Which types of cubic operator raise the lower bound

Example 1: BeF⁺ at 2.25 Å (singlet), in cc-pVDZ

BeF⁺, with its nuclei 2.25 Å apart along z. We keep 8 electrons in 26 localized RHF/cc-pVDZ orbitals, and freeze 4 core electrons. Filled in Hartree–Fock: 1 = σ(Be–F), 2 = s(F), 3 = px(F), 4 = py(F). Empty: 5 = sp(Be), 6 = px(Be), 7 = py(Be), 8 = σ*(Be–F). Outer (empty, and beyond the valence shells): 9–17 = s, px, py, pz, dxy, dyz, dz², dxz, dx²−y² on Be; 18–26 = s, px, py, pz, dxy, dyz, dz², dxz, dx²−y² on F.

H is the Hamiltonian in these orbitals, defined by its integrals rounded to doubles, and E₀ is its lowest singlet energy, in this finite basis and not the continuum. Energies are in millihartree, measured from the Hartree–Fock energy, rounded to −113.58646 hartree. Hartree–Fock means the solution that our iterations reach, which need not be the lowest. Bounds are proved, rounding errors included, and other numbers are only computed. The bounds are rounded outwards, and the windows between them come from the printed numbers, as do percentages. A solve can stop short of its optimum, usually by under 0.1 millihartree, so two solves of the same program can differ slightly.

A lower bound L comes from a semidefinite program that writes H − L as a sum of squares, plus terms that vanish at this electron number and spin. The P, Q and G conditions supply the squares O†O in which O is a sum of terms a_p a_q (P), of terms a†_p a†_q (Q), or of terms a†_p a_q and a constant (G). The T2′ condition supplies (C + u)†(C + u) + (C + v)(C + v)†, whose three-body parts cancel. Here C is a sum of cubic terms a†_p a_q a_r, and u and v are sums of single annihilators. We use the doublet part of T2′, in which C has spin ½ and is a sum of terms E_pq a_r, where E_pq = a†_p↑ a_q↑ + a†_p↓ a_q↓. The dual program minimizes the energy over one- and two-electron density matrices that give the vanishing terms a zero mean and no allowed square a negative one. No real state need have these relaxed density matrices. A square's mean is a quadratic form in its coefficients, so each condition says that this form's matrix has no negative eigenvalue. To write it, we normal-order the terms with respect to Hartree–Fock, and count distinct products of spin-orbital operators as orthonormal.

An upper bound comes from a trial state, for which we try two or more choices of orbitals and starting point, suggested by a rough solve with T2′, and keep the most promising. Apart from the bound, we compute the state's second-order perturbation correction, from a random sample of its terms if there are too many to sum.

A selected-CI trial state of about 1 million determinants in natural orbitals gives E₀ ≤ −257.5, and second-order perturbation theory would lower its energy by less than 0.01. P, Q and G give E₀ ≥ −302.8, so the window between the bounds is 45.3 wide.

The whole T2′ matrix has rows for 26³ = 17576 index triples pqr. It gives E₀ ≥ −258.8, a window of 1.3. We now build it up by type, with u and v ranging over all orbitals. We sort the orbitals into classes: f = 1–4 (filled); e = 5–8 (empty valence); o = 9–26 (outer). A pattern such as o†fo stands for the terms a†_p a_q a_r with p in o, one of q and r in f and the other in o, and ∗ is any orbital. Each round tries adding each of several patterns, and keeps the one that gains most per new triple. We stop after 11 rounds, or sooner if we have 94% of the whole matrix's gain or fewer than three candidates.

Before trying a change, we find the lowest and the fifth-lowest eigenvalue of the enlarged T2′ matrix at the present relaxed density matrices, in thousandths. A negative eigenvalue is a violation, and any above −0.05 is shown as 0.

We consider the patterns with a class for every index and, since their lowest eigenvalues all look small beside the whole matrix's gain, also those with two ∗. A round's candidates are those that hold under 45% of all triples and would add something, counting as one any that would add the same triples. If that makes 20 or more, we cut them down to those that would add at least 10% to our triples, or at least 2% of all triples. If there are more than twelve candidates, we make a quick estimate of the lowest eigenvalue with each, and try the seven with the lowest ratio of that to (new triples)^0.6, and four others at random.

Round 1. We try 11 of the 22 candidates.
pattern | new triples | lowest eigenvalue | fifth
f†fe | 128 | 0 | 0
f†fo | 576 | 0 | 0
f†oo | 1296 | −0.8 | 0
e†fo | 576 | 0 | 0
o†ff | 288 | −0.8 | −0.3
o†fo | 2592 | −1.5 | −0.7
o†eo | 2592 | −0.7 | −0.3
f†∗∗ | 2704 | −8.5 | −0.5
∗†f∗ | 4992 | −7.4 | −3.1
e†∗∗ | 2704 | −0.6 | 0
∗†e∗ | 4992 | −4.3 | −0.9
Gains (here and below, from the unrounded bounds), largest first: ∗†f∗ 40.4, f†∗∗ 7.8, o†fo 4.8, o†ff 2.7, ∗†e∗ 2.3, o†eo 0.16, e†∗∗ 0.12, f†fe 0.00, f†fo 0.00, f†oo 0.00, e†fo 0.00.
We add o†ff, which makes 288 triples and gives E₀ ≥ −300.2, a window of 42.7.

Round 2, with o†ff. We try 11 of the 21 candidates.
pattern | new triples | lowest eigenvalue | fifth
f†ff | 64 | −0.9 | −0.5
f†fe | 128 | −0.6 | −0.5
f†fo | 576 | −0.4 | −0.2
f†eo | 576 | 0 | 0
e†ff | 64 | −0.9 | −0.7
e†fe | 128 | −0.6 | −0.2
e†oo | 1296 | −0.1 | −0.1
f†∗∗ | 2704 | −8.0 | −1.3
∗†f∗ | 4704 | −7.5 | −3.1
e†∗∗ | 2704 | −2.2 | −1.0
∗†e∗ | 4992 | −5.2 | −1.8
Gains, largest first: ∗†f∗ 37.7, f†∗∗ 14.2, ∗†e∗ 13.2, e†∗∗ 8.3, f†ff 5.1, e†ff 4.8, f†fo 2.2, f†fe 1.7, e†fe 0.76, e†oo 0.44, f†eo 0.01.
We add f†ff, which makes 352 triples and gives E₀ ≥ −295.1, a window of 37.6.

Round 3, with o†ff and f†ff. We try 11 of the 20 candidates.
pattern | new triples | lowest eigenvalue | fifth
f†fe | 128 | −0.7 | −0.3
f†fo | 576 | −0.5 | −0.3
f†eo | 576 | −0.4 | 0
e†ff | 64 | −1.1 | −1.0
e†fe | 128 | −0.6 | −0.1
e†eo | 576 | −0.1 | −0.1
o†fe | 576 | −1.2 | −0.4
f†∗∗ | 2640 | −6.6 | −1.3
∗†f∗ | 4640 | −5.5 | −2.2
e†∗∗ | 2704 | −2.3 | −1.4
∗†e∗ | 4992 | −4.9 | −2.2
Gains, largest first: ∗†f∗ 32.6, ∗†e∗ 15.3, e†∗∗ 13.7, e†ff 10.0, f†∗∗ 9.1, o†fe 3.9, f†fo 2.4, f†fe 2.1, e†eo 1.0, e†fe 0.92, f†eo 0.18.
We add e†ff, which makes 416 triples and gives E₀ ≥ −285.1, a window of 27.6.

Round 4, with o†ff, f†ff and e†ff. We try 11 of the 19 candidates.
pattern | new triples | lowest eigenvalue | fifth
f†eo | 576 | 0 | 0
e†fe | 128 | −1.2 | −0.3
e†fo | 576 | −0.7 | −0.1
e†eo | 576 | −0.1 | 0
o†fe | 576 | −2.7 | −1.1
o†ee | 288 | −0.8 | −0.3
o†oo | 5832 | −0.6 | −0.4
f†∗∗ | 2640 | −5.1 | −0.8
∗†f∗ | 4576 | −5.0 | −2.1
e†∗∗ | 2640 | −2.3 | −0.7
∗†e∗ | 4992 | −6.4 | −2.2
Gains, largest first: ∗†f∗ 22.7, ∗†e∗ 16.9, o†fe 11.4, f†∗∗ 5.9, o†oo 5.5, e†∗∗ 3.7, o†ee 2.2, e†fe 1.6, e†fo 1.4, e†eo 0.35, f†eo 0.13.
We add o†fe, which makes 992 triples and gives E₀ ≥ −273.7, a window of 16.2.

Round 5, with o†ff, f†ff, e†ff and o†fe. We try 11 of the 18 candidates.
pattern | new triples | lowest eigenvalue | fifth
f†fe | 128 | −0.6 | −0.4
e†fe | 128 | −1.2 | −0.4
e†fo | 576 | −1.5 | −0.3
e†oo | 1296 | 0 | 0
o†ee | 288 | −0.1 | −0.1
o†eo | 2592 | −0.6 | −0.2
o†oo | 5832 | −0.4 | −0.2
f†∗∗ | 2640 | −5.3 | −1.4
∗†f∗ | 4000 | −4.7 | −1.9
e†∗∗ | 2640 | −2.9 | −0.8
∗†e∗ | 4416 | −4.4 | −1.7
Gains, largest first: ∗†f∗ 11.3, f†∗∗ 6.7, ∗†e∗ 5.5, e†∗∗ 4.4, e†fo 2.1, e†fe 1.7, f†fe 1.4, o†oo 1.3, o†eo 0.78, e†oo 0.26, o†ee 0.18.
We add e†fe, which makes 1120 triples and gives E₀ ≥ −272.1, a window of 14.6.

Round 6, with o†ff, f†ff, e†ff, o†fe and e†fe. We try 11 of the 17 candidates.
pattern | new triples | lowest eigenvalue | fifth
f†fe | 128 | −1.7 | −0.4
f†fo | 576 | −0.6 | −0.2
f†ee | 64 | −0.2 | 0
f†oo | 1296 | −1.3 | −0.2
e†fo | 576 | −2.1 | −0.2
o†fo | 2592 | −2.6 | −0.9
o†oo | 5832 | −0.4 | −0.2
f†∗∗ | 2640 | −5.9 | −1.7
∗†f∗ | 3872 | −4.7 | −1.9
e†∗∗ | 2512 | −2.7 | −0.6
∗†e∗ | 4288 | −3.7 | −1.6
Gains, largest first: ∗†f∗ 9.6, f†∗∗ 7.0, o†fo 5.0, ∗†e∗ 3.9, f†fo 2.8, e†∗∗ 2.8, f†fe 2.0, e†fo 1.6, o†oo 1.3, f†oo 0.68, f†ee 0.14.
We add f†fe, which makes 1248 triples and gives E₀ ≥ −270.0, a window of 12.5.

Round 7, with o†ff, f†ff, e†ff, o†fe, e†fe and f†fe. We try 11 of the 16 candidates.
pattern | new triples | lowest eigenvalue | fifth
f†ee | 64 | −0.1 | 0
f†eo | 576 | −0.8 | 0
f†oo | 1296 | −1.4 | 0
e†fo | 576 | −1.1 | −0.2
e†eo | 576 | −0.3 | 0
o†fo | 2592 | −2.2 | −0.7
o†oo | 5832 | −0.4 | −0.2
f†∗∗ | 2512 | −5.1 | −0.9
∗†f∗ | 3744 | −3.0 | −1.0
e†∗∗ | 2512 | −1.5 | −0.4
∗†e∗ | 4160 | −2.1 | −0.8
Gains, largest first: ∗†f∗ 7.6, f†∗∗ 5.0, o†fo 4.6, e†∗∗ 2.1, ∗†e∗ 1.9, o†oo 1.5, e†fo 1.2, f†oo 0.66, f†eo 0.50, e†eo 0.34, f†ee 0.12.
We add e†fo, which makes 1824 triples and gives E₀ ≥ −268.8, a window of 11.3.

Round 8, with o†ff, f†ff, e†ff, o†fe, e†fe, f†fe and e†fo. We try 11 of the 15 candidates.
pattern | new triples | lowest eigenvalue | fifth
f†fo | 576 | −0.3 | −0.2
f†eo | 576 | −0.3 | −0.1
f†oo | 1296 | −1.9 | 0
e†oo | 1296 | −0.2 | 0
o†fo | 2592 | −1.7 | −0.6
o†ee | 288 | −0.1 | −0.1
o†eo | 2592 | −0.5 | −0.4
o†oo | 5832 | −0.5 | −0.2
f†∗∗ | 2512 | −3.9 | −0.4
∗†f∗ | 3168 | −2.0 | −0.7
∗†e∗ | 4160 | −1.7 | −0.7
Gains, largest first: ∗†f∗ 6.4, o†fo 4.7, f†∗∗ 4.6, ∗†e∗ 2.0, f†fo 1.6, o†oo 1.6, f†oo 1.4, o†eo 0.82, f†eo 0.58, e†oo 0.32, o†ee 0.15.
We add f†fo, which makes 2400 triples and gives E₀ ≥ −267.2, a window of 9.7.

Round 9, with o†ff, f†ff, e†ff, o†fe, e†fe, f†fe, e†fo and f†fo. We try 11 of the 13 candidates.
pattern | new triples | lowest eigenvalue | fifth
f†ee | 64 | −0.1 | 0
f†eo | 576 | −0.4 | 0
f†oo | 1296 | −1.8 | 0
e†eo | 576 | −0.2 | −0.1
o†fo | 2592 | −1.5 | −0.6
o†ee | 288 | −0.1 | −0.1
o†eo | 2592 | −0.4 | −0.2
o†oo | 5832 | −0.6 | −0.2
f†∗∗ | 1936 | −3.1 | −0.2
e†∗∗ | 1936 | −0.5 | −0.2
∗†e∗ | 4160 | −1.2 | −0.6
Gains, largest first: o†fo 4.7, f†∗∗ 3.0, ∗†e∗ 1.9, f†oo 1.6, o†oo 1.6, e†∗∗ 1.1, o†eo 0.78, e†eo 0.66, f†eo 0.53, o†ee 0.13, f†ee 0.09.
We add o†fo, which makes 4992 triples and gives E₀ ≥ −262.4, a window of 4.9.

Round 10, with o†ff, f†ff, e†ff, o†fe, e†fe, f†fe, e†fo, f†fo and o†fo.
pattern | new triples | lowest eigenvalue | fifth
f†ee | 64 | −0.4 | 0
f†eo | 576 | −0.3 | 0
f†oo | 1296 | −0.5 | −0.1
e†ee | 64 | −0.3 | 0
e†eo | 576 | −0.2 | −0.1
e†oo | 1296 | −0.2 | 0
o†ee | 288 | −0.2 | −0.1
o†eo | 2592 | −0.4 | −0.2
o†oo | 5832 | −0.4 | −0.1
f†∗∗ | 1936 | −1.4 | −0.4
e†∗∗ | 1936 | −0.5 | −0.2
∗†e∗ | 4160 | −1.6 | −0.7
Gains, largest first: ∗†e∗ 2.1, f†∗∗ 2.0, e†∗∗ 1.1, o†oo 0.92, o†eo 0.86, f†oo 0.79, f†eo 0.64, e†eo 0.64, e†oo 0.34, o†ee 0.20, f†ee 0.12, e†ee 0.12.
We add f†ee, which makes 5056 triples and gives E₀ ≥ −262.3, a window of 4.8.

Round 11, with o†ff, f†ff, e†ff, o†fe, e†fe, f†fe, e†fo, f†fo, o†fo and f†ee.
pattern | new triples | lowest eigenvalue | fifth
f†eo | 576 | −0.6 | −0.1
f†oo | 1296 | −0.5 | −0.1
e†ee | 64 | −0.6 | −0.1
e†eo | 576 | −0.3 | −0.1
e†oo | 1296 | −0.2 | −0.1
o†ee | 288 | −0.3 | −0.1
o†eo | 2592 | −0.5 | −0.3
o†oo | 5832 | −0.4 | −0.2
f†∗∗ | 1872 | −1.5 | −0.4
e†∗∗ | 1936 | −0.8 | −0.3
∗†e∗ | 4096 | −1.4 | −0.6
Gains, largest first: ∗†e∗ 2.0, f†∗∗ 1.9, e†∗∗ 1.1, o†oo 0.95, o†eo 0.93, f†oo 0.89, f†eo 0.79, e†eo 0.68, e†oo 0.38, e†ee 0.26, o†ee 0.26.
We add e†ee, which makes 5120 triples and gives E₀ ≥ −262.1, a window of 4.6.

So 29% of the triples gain 40.7 of the possible 44.0, or 93%.

Example 2: TiH₄ with its Ti–H2, Ti–H3, Ti–H4 and Ti–H5 bonds stretched to 1.95 Å (singlet), in 6-31G

The definitions and methods carry over from above, with every symbol now referring to this example.

TiH₄, tetrahedral at the metal, with its Ti–H2, Ti–H3, Ti–H4 and Ti–H5 bonds stretched from 1.73 to 1.95 Å. Its nuclei are fixed at these points, in Å:
Ti 0 0 0
H2 1.126 1.126 −1.126
H3 −1.126 −1.126 −1.126
H4 1.126 −1.126 1.126
H5 −1.126 1.126 1.126
We keep 8 electrons in 26 localized RHF/6-31G orbitals, and freeze 18 core electrons. Filled in Hartree–Fock: 1 = σ(Ti–H2), 2 = σ(Ti–H3), 3 = σ(Ti–H4), 4 = σ(Ti–H5). Empty: 5 = dz²(Ti), 6 = dx²−y²(Ti), 7 = σ*(Ti–H2), 8 = σ*(Ti–H3), 9 = σ*(Ti–H4), 10 = σ*(Ti–H5). Outer (empty, and beyond the valence shells): 11–22 = s, px, py, pz, px′, py′, pz′, dxy, dyz, dz², dxz, dx²−y² on Ti; 23 = s on H2; 24 = s on H3; 25 = s on H4; 26 = s on H5.

Energies are in millihartree, measured from the Hartree–Fock energy, rounded to −850.45479 hartree.

A selected-CI trial state of about 1 million determinants in localized orbitals gives E₀ ≤ −172.4, and second-order perturbation theory would lower its energy by 0.32. P, Q and G give E₀ ≥ −193.9, so the window between the bounds is 21.5 wide.

The whole T2′ matrix has rows for 26³ = 17576 index triples pqr. It gives E₀ ≥ −175.3, a window of 2.9. We now build it up by type, with u and v ranging over all orbitals. We sort the orbitals into classes: d = 18–22 (outer d or f); f = 1–4 (filled); e = 5–10 (empty valence); o = 11–17, 23–26 (other outer). A pattern such as o†do stands for the terms a†_p a_q a_r with p in o, one of q and r in d and the other in o, and ∗ is any orbital.

We consider the patterns with at most one ∗.

Round 1. We try 11 of the 66 candidates.
pattern | new triples | lowest eigenvalue | fifth
f†f∗ | 768 | −1.8 | 0
f†e∗ | 1104 | −7.1 | 0
f†o∗ | 1804 | 0 | 0
e†f∗ | 1152 | −9.4 | −2.7
e†ee | 216 | 0 | 0
e†e∗ | 1656 | −4.8 | −0.5
o†fe | 528 | 0 | 0
∗†dd | 650 | 0 | 0
∗†ff | 416 | −6.9 | −1.6
∗†fe | 1248 | −3.5 | −2.4
∗†ee | 936 | −0.9 | −0.2
Gains (here and below, from the unrounded bounds), largest first: ∗†ff 1.0, e†f∗ 0.82, f†e∗ 0.37, ∗†fe 0.22, e†e∗ 0.11, ∗†ee 0.07, f†f∗ 0.03, f†o∗ 0.00, e†ee 0.00, o†fe 0.00, ∗†dd 0.00.
We add ∗†ff, which makes 416 triples and gives E₀ ≥ −192.9, a window of 20.5.

Round 2, with ∗†ff. We try 11 of the 61 candidates.
pattern | new triples | lowest eigenvalue | fifth
f†do | 440 | 0 | 0
f†fe | 192 | −6.7 | −0.9
f†f∗ | 704 | −7.6 | −1.9
f†e∗ | 1104 | −10.8 | −7.7
e†fe | 288 | −11.4 | −3.6
e†f∗ | 1056 | −12.1 | −5.3
e†e∗ | 1656 | −15.7 | −5.8
e†oo | 726 | −0.2 | −0.1
o†df | 440 | −0.2 | −0.1
o†fe | 528 | −3.1 | −1.6
∗†fe | 1248 | −17.2 | −7.5
Gains, largest first: ∗†fe 6.7, e†e∗ 4.7, e†f∗ 3.6, e†fe 2.8, f†e∗ 2.0, f†f∗ 1.6, f†fe 1.1, o†fe 0.82, o†df 0.07, e†oo 0.05, f†do 0.00.
We add e†fe, which makes 704 triples and gives E₀ ≥ −190.1, a window of 17.7.

Round 3, with ∗†ff and e†fe. We try 11 of the 60 candidates.
pattern | new triples | lowest eigenvalue | fifth
d†f∗ | 880 | −1.3 | −0.7
f†fe | 192 | −5.8 | −2.5
f†f∗ | 704 | −7.4 | −3.3
f†ee | 144 | −3.2 | −1.2
f†e∗ | 1104 | −13.4 | −6.7
f†oo | 484 | −1.4 | −0.1
e†ee | 216 | −3.9 | −0.9
∗†do | 2860 | −0.4 | −0.4
∗†fe | 960 | −7.2 | −4.1
∗†ee | 936 | −6.5 | −5.1
∗†eo | 3432 | −6.1 | −4.5
Gains, largest first: ∗†fe 3.9, f†e∗ 3.8, ∗†ee 3.1, ∗†eo 2.8, f†f∗ 2.1, f†fe 1.3, d†f∗ 1.3, e†ee 0.83, f†ee 0.67, ∗†do 0.27, f†oo 0.08.
We add f†fe, which makes 896 triples and gives E₀ ≥ −188.7, a window of 16.3.

Round 4, with ∗†ff, e†fe and f†fe. We try 11 of the 59 candidates.
pattern | new triples | lowest eigenvalue | fifth
f†ee | 144 | −2.8 | −0.6
f†e∗ | 912 | −8.3 | −1.3
f†o∗ | 1804 | −7.6 | −1.2
e†d∗ | 1410 | −0.5 | −0.3
e†fo | 528 | −3.3 | −0.6
e†ee | 216 | −3.5 | −0.9
e†o∗ | 2706 | −4.1 | −2.7
o†ee | 396 | −3.5 | −0.9
o†eo | 1452 | −4.6 | −1.0
∗†ee | 936 | −7.0 | −3.4
∗†oo | 3146 | −2.2 | −0.4
Gains, largest first: ∗†ee 3.5, f†e∗ 2.5, e†o∗ 2.1, o†eo 1.5, f†o∗ 1.3, e†ee 1.3, o†ee 1.2, f†ee 1.1, e†fo 0.77, ∗†oo 0.57, e†d∗ 0.35.
We add f†ee, which makes 1040 triples and gives E₀ ≥ −187.7, a window of 15.3.

Round 5, with ∗†ff, e†fe, f†fe and f†ee. We try 11 of the 57 candidates.
pattern | new triples | lowest eigenvalue | fifth
d†ee | 180 | −0.6 | −0.2
f†df | 160 | −0.1 | 0
f†do | 440 | −0.1 | 0
f†eo | 528 | −5.2 | −0.3
f†e∗ | 768 | −5.9 | −0.4
f†o∗ | 1804 | −10.8 | −0.9
e†fo | 528 | −5.5 | −0.5
e†f∗ | 768 | −5.8 | −0.7
e†ee | 216 | −2.5 | −0.6
∗†dd | 650 | −0.2 | −0.1
∗†ee | 792 | −4.9 | −1.9
Gains, largest first: f†o∗ 2.4, ∗†ee 2.4, e†f∗ 1.9, e†fo 1.7, f†e∗ 1.4, e†ee 1.2, f†eo 1.2, d†ee 0.51, ∗†dd 0.22, f†df 0.11, f†do 0.03.
We add e†ee, which makes 1256 triples and gives E₀ ≥ −186.5, a window of 14.1.

Round 6, with ∗†ff, e†fe, f†fe, f†ee and e†ee. We try 11 of the 55 candidates.
pattern | new triples | lowest eigenvalue | fifth
d†df | 200 | −0.5 | −0.1
d†do | 550 | −0.2 | −0.1
f†eo | 528 | −4.4 | −0.3
f†e∗ | 768 | −5.3 | −0.6
f†oo | 484 | −2.5 | 0
f†o∗ | 1804 | −9.7 | −0.7
e†fo | 528 | −5.1 | −0.5
e†f∗ | 768 | −5.4 | −0.6
o†ee | 396 | −2.5 | −0.6
o†o∗ | 4961 | −2.9 | −1.7
∗†ee | 576 | −2.6 | −0.8
Gains, largest first: o†o∗ 2.6, f†o∗ 1.9, e†f∗ 1.6, e†fo 1.3, ∗†ee 1.2, f†e∗ 1.0, o†ee 0.89, f†eo 0.80, d†df 0.53, d†do 0.16, f†oo 0.15.
We add d†df, which makes 1456 triples and gives E₀ ≥ −186.0, a window of 13.6.

Round 7, with ∗†ff, e†fe, f†fe, f†ee, e†ee and d†df. We try 11 of the 54 candidates.
pattern | new triples | lowest eigenvalue | fifth
f†df | 160 | −0.1 | 0
f†de | 240 | −0.4 | 0
f†do | 440 | −0.1 | 0
f†d∗ | 940 | −0.7 | −0.1
f†eo | 528 | −4.2 | −0.3
f†e∗ | 768 | −5.0 | −0.5
f†o∗ | 1804 | −9.5 | −0.6
e†fo | 528 | −5.0 | −0.4
e†f∗ | 768 | −5.2 | −0.6
o†ee | 396 | −2.5 | −0.6
∗†fo | 2288 | −6.0 | −1.5
Gains, largest first: ∗†fo 3.4, f†o∗ 2.0, e†f∗ 1.7, e†fo 1.4, f†e∗ 1.1, o†ee 0.87, f†eo 0.86, f†d∗ 0.33, f†df 0.12, f†de 0.10, f†do 0.03.
We add e†fo, which makes 1984 triples and gives E₀ ≥ −184.5, a window of 12.1.

Round 8, with ∗†ff, e†fe, f†fe, f†ee, e†ee, d†df and e†fo. We try 11 of the 49 candidates.
pattern | new triples | lowest eigenvalue | fifth
d†fe | 240 | −1.0 | −0.5
d†oo | 605 | −0.6 | −0.1
f†eo | 528 | −2.4 | −0.6
f†e∗ | 768 | −2.7 | −0.6
f†o∗ | 1804 | −4.5 | −1.0
e†oo | 726 | −0.8 | −0.1
o†fe | 528 | −1.8 | −1.3
o†ee | 396 | −1.4 | −0.6
∗†df | 840 | −0.9 | −0.3
∗†fe | 768 | −2.3 | −1.4
∗†oo | 3146 | −2.1 | −0.8
Gains, largest first: ∗†fe 3.0, f†o∗ 2.1, o†fe 1.9, d†fe 1.2, f†e∗ 1.1, ∗†oo 1.0, f†eo 0.85, o†ee 0.79, ∗†df 0.61, d†oo 0.18, e†oo 0.10.
We add d†fe, which makes 2224 triples and gives E₀ ≥ −183.3, a window of 10.9.

Round 9, with ∗†ff, e†fe, f†fe, f†ee, e†ee, d†df, e†fo and d†fe. We try 11 of the 46 candidates.
pattern | new triples | lowest eigenvalue | fifth
d†fo | 440 | −0.6 | −0.2
d†e∗ | 1140 | −0.9 | −0.4
f†eo | 528 | −2.0 | −0.5
f†e∗ | 768 | −2.3 | −0.6
f†oo | 484 | −1.6 | −0.1
f†o∗ | 1804 | −4.6 | −0.9
e†eo | 792 | −1.0 | −0.4
o†fe | 528 | −1.6 | −1.1
o†ee | 396 | −1.3 | −0.7
o†e∗ | 3036 | −2.6 | −2.0
∗†ee | 576 | −1.5 | −0.7
Gains, largest first: o†e∗ 3.0, f†o∗ 2.2, o†fe 1.8, ∗†ee 1.5, d†e∗ 1.3, f†e∗ 1.1, f†eo 0.90, o†ee 0.77, e†eo 0.74, f†oo 0.44, d†fo 0.35.
We add o†fe, which makes 2752 triples and gives E₀ ≥ −181.5, a window of 9.1.

Round 10, with ∗†ff, e†fe, f†fe, f†ee, e†ee, d†df, e†fo, d†fe and o†fe. We try 11 of the 42 candidates.
pattern | new triples | lowest eigenvalue | fifth
d†eo | 660 | −0.2 | −0.2
f†eo | 528 | −1.4 | −0.3
f†e∗ | 768 | −1.7 | −0.4
f†oo | 484 | −1.4 | 0
f†o∗ | 1804 | −4.2 | −0.6
e†de | 360 | −0.1 | −0.1
o†fo | 968 | −1.2 | −0.7
o†f∗ | 1408 | −1.4 | −0.7
∗†df | 840 | −0.5 | −0.2
∗†do | 2860 | −0.3 | −0.3
∗†ee | 576 | −1.1 | −0.5
Gains, largest first: f†o∗ 2.1, o†f∗ 1.6, o†fo 1.2, ∗†ee 1.1, f†e∗ 1.0, f†eo 0.81, ∗†df 0.52, f†oo 0.47, ∗†do 0.39, d†eo 0.36, e†de 0.11.
We add ∗†ee, which makes 3328 triples and gives E₀ ≥ −180.4, a window of 8.0.

Round 11, with ∗†ff, e†fe, f†fe, f†ee, e†ee, d†df, e†fo, d†fe, o†fe and ∗†ee. We try 11 of the 39 candidates.
pattern | new triples | lowest eigenvalue | fifth
d†oo | 605 | −0.2 | −0.1
f†eo | 528 | −1.0 | −0.3
f†e∗ | 768 | −1.5 | −0.4
f†oo | 484 | −1.5 | 0
f†o∗ | 1804 | −4.1 | −0.5
e†o∗ | 2178 | −0.8 | −0.5
o†do | 1210 | −0.1 | −0.1
o†d∗ | 2585 | −0.4 | −0.3
o†fo | 968 | −1.0 | −0.7
o†f∗ | 1408 | −1.2 | −0.7
∗†fo | 1760 | −1.4 | −1.0
Gains, largest first: f†o∗ 1.9, ∗†fo 1.9, o†f∗ 1.5, o†fo 1.2, f†e∗ 0.98, f†eo 0.74, e†o∗ 0.69, o†d∗ 0.67, f†oo 0.45, o†do 0.20, d†oo 0.15.
We add f†eo, which makes 3856 triples and gives E₀ ≥ −179.7, a window of 7.3.

So 22% of the triples gain 14.2 of the possible 18.6, or 76%.